Handy–Bessis bounds for the well cosh 2x − 2 cosh x

A particle on the whole line has H = ½p² + V, with V = cosh 2x − 2 cosh x and ħ = m = 1. Bound the lowest level, E₀.

Bounds, including derived ones, are rounded outwards (lower ones down, upper ones up). Widths come from the printed numbers.

In z = eˣ the potential is 0.5z² − z − z⁻¹ + 0.5z⁻², and a prime is d/dx = z d/dz. The lowest state has no node, so μₜ = ∫zᵗψ dx are the moments of a positive measure. For a test function h, (H − E)h = R with
  R = −0.5h″ + (0.5z² − z − z⁻¹ + 0.5z⁻² − E)h.
At E = E₀, ∫Rψ dx = 0. Taking h = zᵗ for any integer t gives
  0.5μₜ₊₂ − μₜ₊₁ − [0.5t² + E]μₜ − μₜ₋₁ + 0.5μₜ₋₂ = 0
With μ₀ = 1 and μ₋ₜ = μₜ, in terms of E and μ₁,
  μ₂ = E + 2μ₁
  μ₃ = 2 + 2E + 4μ₁ + 2Eμ₁
  μ₄ = 3 + 8E + 2E² + 18μ₁ + 8Eμ₁
  μ₅ = 24 + 40E + 8E² + 75μ₁ + 42Eμ₁ + 4E²μ₁
  μ₆ = 100 + 217E + 64E² + 4E³ + 444μ₁ + 252Eμ₁ + 24E²μ₁

Their Hankel matrix must be positive, also when weighted by z. Where that fails, some h has R > 0, which the integral above forbids at E₀. At E = −0.6,
  h = z² − 10z + 32 − 10z⁻¹ + z⁻²
  h″ = 4z² − 10z − 10z⁻¹ + 4z⁻²
  R = 0.5z⁴ − 6z³ + 24.6z² − 39z + 40.2 − 39z⁻¹ + 24.6z⁻² − 6z⁻³ + 0.5z⁻⁴
R is positive for z > 0, with minimum 0.40 at z ≈ 1.00. As h > 0 too, the local energy E + R/h exceeds E, and E₀ > −0.6 (Barta).
At E = −0.137,
  h = z⁶ − 40z⁵ + 680z⁴ − 6350z³ + 35300z² − 115480z + 196700 − 115480z⁻¹ + 35300z⁻² − 6350z⁻³ + 680z⁻⁴ − 40z⁻⁵ + z⁻⁶
  h″ = 36z⁶ − 1000z⁵ + 10880z⁴ − 57150z³ + 141200z² − 115480z − 115480z⁻¹ + 141200z⁻² − 57150z⁻³ + 10880z⁻⁴ − 1000z⁻⁵ + 36z⁻⁶
  R = 0.5z⁸ − 21z⁷ + 362.137z⁶ − 3361.48z⁵ + 18693.66z⁴ − 66034.95z³ + 154756.1z² − 250995.76z + 293207.9 − 250995.76z⁻¹ + 154756.1z⁻² − 66034.95z⁻³ + 18693.66z⁻⁴ − 3361.48z⁻⁵ + 362.137z⁻⁶ − 21z⁻⁷ + 0.5z⁻⁸
R is positive for z > 0, with minimum 6.3 at z ≈ 1.00. Also h > 0, so E₀ > −0.137.
At E = 0.4,
  h = z³ − 15z² + 83z − 172 + 83z⁻¹ − 15z⁻² + z⁻³
  h″ = 9z³ − 60z² + 83z + 83z⁻¹ − 60z⁻² + 9z⁻³
  R = 0.5z⁵ − 8.5z⁴ + 51.6z³ − 134z² + 154.3z − 112.2 + 154.3z⁻¹ − 134z⁻² + 51.6z⁻³ − 8.5z⁻⁴ + 0.5z⁻⁵
R is positive for z > 0, with minimum 1.7 at z ≈ 0.440 and 2.27. Here h changes sign at z ≈ 0.287 and 3.48. Kept only where h < 0, so that hR < 0, the test function is a trial state of energy below E, so E₀ < 0.4.
At E = −0.08,
  h = z⁵ − 30z⁴ + 370z³ − 2380z² + 8400z − 14660 + 8400z⁻¹ − 2380z⁻² + 370z⁻³ − 30z⁻⁴ + z⁻⁵
  h″ = 25z⁵ − 480z⁴ + 3330z³ − 9520z² + 8400z + 8400z⁻¹ − 9520z⁻² + 3330z⁻³ − 480z⁻⁴ + 25z⁻⁵
  R = 0.5z⁷ − 16z⁶ + 202.58z⁵ − 1323.4z⁴ + 4975.1z³ − 11545.4z² + 17897z − 20352.8 + 17897z⁻¹ − 11545.4z⁻² + 4975.1z⁻³ − 1323.4z⁻⁴ + 202.58z⁻⁵ − 16z⁻⁶ + 0.5z⁻⁷
R is positive for z > 0, with minimum 6.5 at z ≈ 0.595 and 1.68. Here h changes sign at z ≈ 0.212 and 4.71, so E₀ < −0.08.
The table has the best bounds found as more moments are used, each with an exactly checked h. Diagonalization guides the search for E. The interval's width is relative to the first excitation energy, E₁ − E₀ ≈ 2.00.

moments | matrix size | E₀ | width | seconds
z⁻² to z² | 3 | ≥ −1.1 | — | 0.02
z⁻³ to z³ | 4 | ≥ −1.1 | — | 0.03
z⁻⁴ to z⁴ | 5 | ≥ −0.47 | — | 0.03
z⁻⁵ to z⁵ | 6 | [−0.47, 0.23] | 0.35 | 0.04
z⁻⁶ to z⁶ | 7 | [−0.21, 0.23] | 0.22 | 0.04
z⁻⁷ to z⁷ | 8 | [−0.21, −0.093] | 0.059 | 0.05
z⁻⁸ to z⁸ | 9 | [−0.134, −0.093] | 0.021 | 0.05
z⁻¹⁰ to z¹⁰ | 11 | [−0.12540, −0.1229] | 0.0013 | 0.09
z⁻¹² to z¹² | 13 | [−0.12532, −0.12473] | 3.0×10⁻⁴ | 0.1
z⁻¹⁴ to z¹⁴ | 15 | [−0.12517, −0.12490] | 1.4×10⁻⁴ | 0.2
z⁻¹⁶ to z¹⁶ | 17 | [−0.12506, −0.124973] | 4.4×10⁻⁵ | 0.2

With moments from z⁻⁷ to z⁷: without the matrix weighted by z, only E₀ ≥ −0.21 is found.

Let E* be the lowest level for V = cosh 2x − cosh x. With test functions h,
  R = −0.5h″ + (0.5z² − 0.5z − 0.5z⁻¹ + 0.5z⁻² − E)h
  0.5μₜ₊₂ − 0.5μₜ₊₁ − [0.5t² + E]μₜ − 0.5μₜ₋₁ + 0.5μₜ₋₂ = 0
  μ₂ = E + μ₁
  μ₃ = 1 + E + μ₁ + 2Eμ₁
  μ₄ = 5E + 2E² + 6μ₁ + 4Eμ₁
At E = 0.84,
  h = z⁴ − 20z³ + 160z² − 610z + 1096 − 610z⁻¹ + 160z⁻² − 20z⁻³ + z⁻⁴
  h″ = 16z⁴ − 180z³ + 640z² − 610z − 610z⁻¹ + 640z⁻² − 180z⁻³ + 16z⁻⁴
  R = 0.5z⁶ − 10.5z⁵ + 81.16z⁴ − 278.7z³ + 409.1z² − 125.6z − 150.64 − 125.6z⁻¹ + 409.1z⁻² − 278.7z⁻³ + 81.16z⁻⁴ − 10.5z⁻⁵ + 0.5z⁻⁶
R is positive for z > 0, with minimum 1.3 at z ≈ 1.00. Also h > 0, so E* > 0.84.
At E = 1.08,
  h = z⁵ − 30z⁴ + 370z³ − 2360z² + 8120z − 13728 + 8120z⁻¹ − 2360z⁻² + 370z⁻³ − 30z⁻⁴ + z⁻⁵
  h″ = 25z⁵ − 480z⁴ + 3330z³ − 9440z² + 8120z + 8120z⁻¹ − 9440z⁻² + 3330z⁻³ − 480z⁻⁴ + 25z⁻⁵
  R = 0.5z⁷ − 15.5z⁶ + 186.42z⁵ − 1093.1z⁴ + 3190.9z³ − 3855.2z² − 540.6z + 4346.24 − 540.6z⁻¹ − 3855.2z⁻² + 3190.9z⁻³ − 1093.1z⁻⁴ + 186.42z⁻⁵ − 15.5z⁻⁶ + 0.5z⁻⁷
R is positive for z > 0, with minimum 4.3 at z ≈ 0.569 and 1.76. Here h changes sign at z ≈ 0.211 and 4.73, so E* < 1.08.
Moments from z⁻¹⁶ to z¹⁶ put E* in [0.999991, 1.000023], and E* − E₀ in [1.124964, 1.125083].